Classical Heisenberg spins on the bcc lattice, with J₁, J₄ and J₅

The infinite bcc lattice consists of the integer points (x, y, z) with all three coordinates even or all odd, with metric R² = x² + y² + z². Each site has a classical unit vector S in three dimensions, and H = Σ J Sᵢ·Sⱼ, counting each pair once, with couplings labelled by symmetry class.

class | R² | example | pairs per site
1 | 3 | (0,0,0) to (1,1,1) | 4
4 | 11 | (0,0,0) to (3,1,1) | 12
5 | 12 | (0,0,0) to (2,2,2) | 4

Bound the ground-state energy per site, E₀, for (J₁, J₄, J₅) = (10, −4, −3), (−10, 3, 2), (−10, 1, 4) and (4, −3, −4).

Decimal bounds are rounded outwards (lower ones down, upper ones up). The field that saturates the spins is rounded up, and gaps come from the printed bounds.

The Luttinger–Tisza method relaxes |S| = 1 on every site to ⟨|S|²⟩ = 1 on average. The energy is then a quadratic form in Fourier modes, so E₀ ≥ min λ(k), where λ is Λ = ½ Σ J e^(ik·r), summed over the separations r. Here k·r = ux + vy + wz.
Λ = 4J₁ cos u cos v cos w + 4J₄(cos 3u cos v cos w + cos u cos 3v cos w + cos u cos v cos 3w) + 4J₅ cos 2u cos 2v cos 2w

Symmetric points of the zone give:
k₁ = (0°, 0°, 0°): 4J₁ + 12J₄ + 4J₅
k₂ = (180°, 0°, 0°): 4J₅ − 4J₁ − 12J₄
k₃ = (90°, 90°, 0°): 4J₅
k₄ = (90°, 90°, 90°): −4J₅

For (10, −4, −3), in terms of each class's mean C = ⟨Sᵢ·Sⱼ⟩, the energy per site is E = 40C₁ − 48C₄ − 12C₅ ≥ −100. A squared sum of the spins a, b, c, … of a cluster is never negative, and averaging it over the cluster's symmetry images constrains these means. Brackets give the classes of its pairs. Elaborate squares can do better than simple ones, but are listed only where they match the best bound from λ.
On the tetrahedron a (0,0,0), b (0,2,0), c (1,1,1), d (3,1,1) [ac, bc in class 1; ab, cd in a further class 2, with R² = 4; ad, bd in 4], ⟨|a + b + c − d|²⟩ = 4 + 4C₁ − 4C₄, so L₁ = 1 + C₁ − C₄ ≥ 0.
On the triangle a (1,3,−1), b (0,0,0), c (3,1,1) [ab, bc in 4; ac in 5], ⟨|a − 2b + c|²⟩ = 6 − 8C₄ + 2C₅, so L₂ = 3 − 4C₄ + C₅ ≥ 0.
On (−2,0,0), (1,1,1), (0,2,2) [bc in 1; ab in 4; ac in 5], L₃ = ⟨|b + c − a|²⟩ = 3 + 2C₁ − 2C₄ − 2C₅ ≥ 0. So E + 53 = 26L₁ + 2L₂ + 7L₃ ≥ 0.
In floating point, λ = −20, −4, −12, 12 at the symmetric points. A numerical search suggests the line k = (180° − q, q, q). Along it, with t = cos q, λ = −96t⁶ + 192t⁵ + 144t⁴ − 184t³ − 72t² + 12, which is least at t = 0.7616. The least found is −32.1353, at k = (139.6°, 40.4°, 40.4°). A grid of N steps along each reciprocal period misses at most B(2π/N)²/8, where B sums bounds on Λ's second derivatives in those phases. With B = 396, the grids N = 8, 64, 8192 (refined only where needed, in interval arithmetic) have the least λ = −31.1127, −32.0861, −32.1353, and so prove E₀ ≥ −61.7, −32.57, −32.1354, in 0.4 s.
Coplanar spins at azimuth k·r on the site at r, with k = (139.6°, 40.4°, 40.4°), all at polar angle 90° (as whenever none is given), have C = (−0.441647, 0.300425, 0.004087) and E ≤ −32.1353. So −32.1354 ≤ E₀ ≤ −32.1353. Relative to the size of the upper bound, the gaps were 211% (bonds), 65% (squares) and 0.00031% (Luttinger–Tisza, all from the grid and rounding). The lower bound used only ⟨|S|²⟩ = 1, so it holds for every mode. The uniform mode has eigenvalue −20, so at magnetization M, E ≥ −32.1354 + 12.1354M², and a field h ≥ 24.28, which adds −hM, saturates the spins.

For (−10, 3, 2), E = −40C₁ + 36C₄ + 8C₅ ≥ −84.
On the sites of L₁, ⟨|a + b − c + d|²⟩ = 4 − 4C₁ + 4C₄, so L₄ = 1 − C₁ + C₄ ≥ 0.
On the sites of L₂, L₅ = ⟨|a + b + c|²⟩ = 3 + 4C₄ + 2C₅ ≥ 0.
On (0,0,0), (1,1,1), (2,2,2) [ab, bc in 1; ac in 5], L₆ = ⟨|a − b + c|²⟩ = 3 − 4C₁ + 2C₅ ≥ 0. So E + 42 = 30L₄ + (3/2)L₅ + (5/2)L₆ ≥ 0.
Here λ = 4, 12, 8, −8 at the symmetric points. A numerical search suggests the line k = (q, q, q). Along it, with t = cos q, λ = 64t⁶ + 144t⁵ − 96t⁴ − 148t³ + 48t² − 8, which is least at t = 0.7801. The least found is −28.5769, at k = (38.7°, 38.7°, 38.7°). With B = 306, the grids N = 8, 64, 8192 have the least λ = −26.8701, −28.5575, −28.57687, and so prove E₀ ≥ −50.5, −28.93, −28.5769, in 0.4 s.
Coplanar spins with k = (38.7°, 38.7°, 38.7°) have C = (0.4753, −0.2680, 0.0104) and E ≤ −28.5768. So −28.5769 ≤ E₀ ≤ −28.5768. The gaps were 194% (bonds), 47% (squares) and 0.00035% (Luttinger–Tisza, all from the grid and rounding).

For (−10, 1, 4), E = −40C₁ + 12C₄ + 16C₅ ≥ −68.
On a (1,1,−1), b (0,0,0), c (0,2,0), d (−1,−1,1), e (1,1,1), f (2,0,2) [ab, ac, bd, be, ce, ef in 1; ae, bc in 2; bf, de in a further class 3, with R² = 8; af, cd, df in 4; ad, cf in 5], ⟨|a − b + c + d − e + f|²⟩ = 6 − 4C₁ + 6C₄ + 4C₅ − 4C₂ − 4C₃, so 3 − 2C₁ + 3C₄ + 2C₅ − 2C₂ − 2C₃ ≥ 0. On a (0,0,0), b (0,2,0), c (2,2,0), d (1,1,1), e (0,0,2), f (2,0,2), g (2,2,2) [ad, bd, cd, de, df, dg in 1; ab, ae, bc, cg, ef, fg in 2; ac, af, be, bg, cf, eg in 3; ag, bf, ce in 5], ⟨|a + b + c − 3d + e + f + g|²⟩ = 15 − 36C₁ + 6C₅ + 12C₂ + 12C₃, so 5 − 12C₁ + 2C₅ + 4C₂ + 4C₃ ≥ 0. Adding these two with weights 2 and 1 cancels C₂ and C₃ and leaves L₇ = 11 − 16C₁ + 6C₄ + 6C₅ ≥ 0. So E + 28 = 2L₆ + 2L₇ ≥ 0.
Here λ = −12, 44, 16, −16 at the symmetric points. A numerical search suggests the line k = (q, 0, 0). Along it, with t = cos q, λ = 16t³ + 32t² − 44t − 16, which is least at t = 1/2. The least found is −28, at k = (60°, 0°, 0°).
Coplanar spins with k = (60°, 0°, 0°) have C = (1/2, 0, −1/2) and E = −28. So E₀ = −28. The gaps were 143% (bonds) and 0 (squares).

For (4, −3, −4), E = 16C₁ − 36C₄ − 16C₅ ≥ −68.
On the tetrahedron a (1,1,−1), b (0,2,0), c (−1,−1,1), d (2,0,2) [ab in 1; ad, bc, cd in 4; ac, bd in 5], ⟨|a + b − c − d|²⟩ = 4 + 2C₁ − 2C₄ − 4C₅, so L₈ = 2 + C₁ − C₄ − 2C₅ ≥ 0.
On a (1,−1,−1), b (2,0,0), c (0,2,0), d (3,1,1), e (0,0,2) [ab, bd in 1; bc, be, ce in 3; ac, ae, cd, de in 4; ad in 5], ⟨|2c + 2e − a − b − 2d|²⟩ = 14 + 6C₁ − 24C₄ + 4C₅, so L₉ = 7 + 3C₁ − 12C₄ + 2C₅ ≥ 0. So E + 36 = 10L₈ + 2L₉ + 2(1 − C₄) ≥ 0.
Here λ = −36, 4, −16, 16 at the symmetric points. The least found is −36, at k₁.
Collinear spins with k = (0°, 0°, 0°) have C = (1, 1, 1) and E = −36. So E₀ = −36. The gaps were 89% (bonds) and 0 (squares).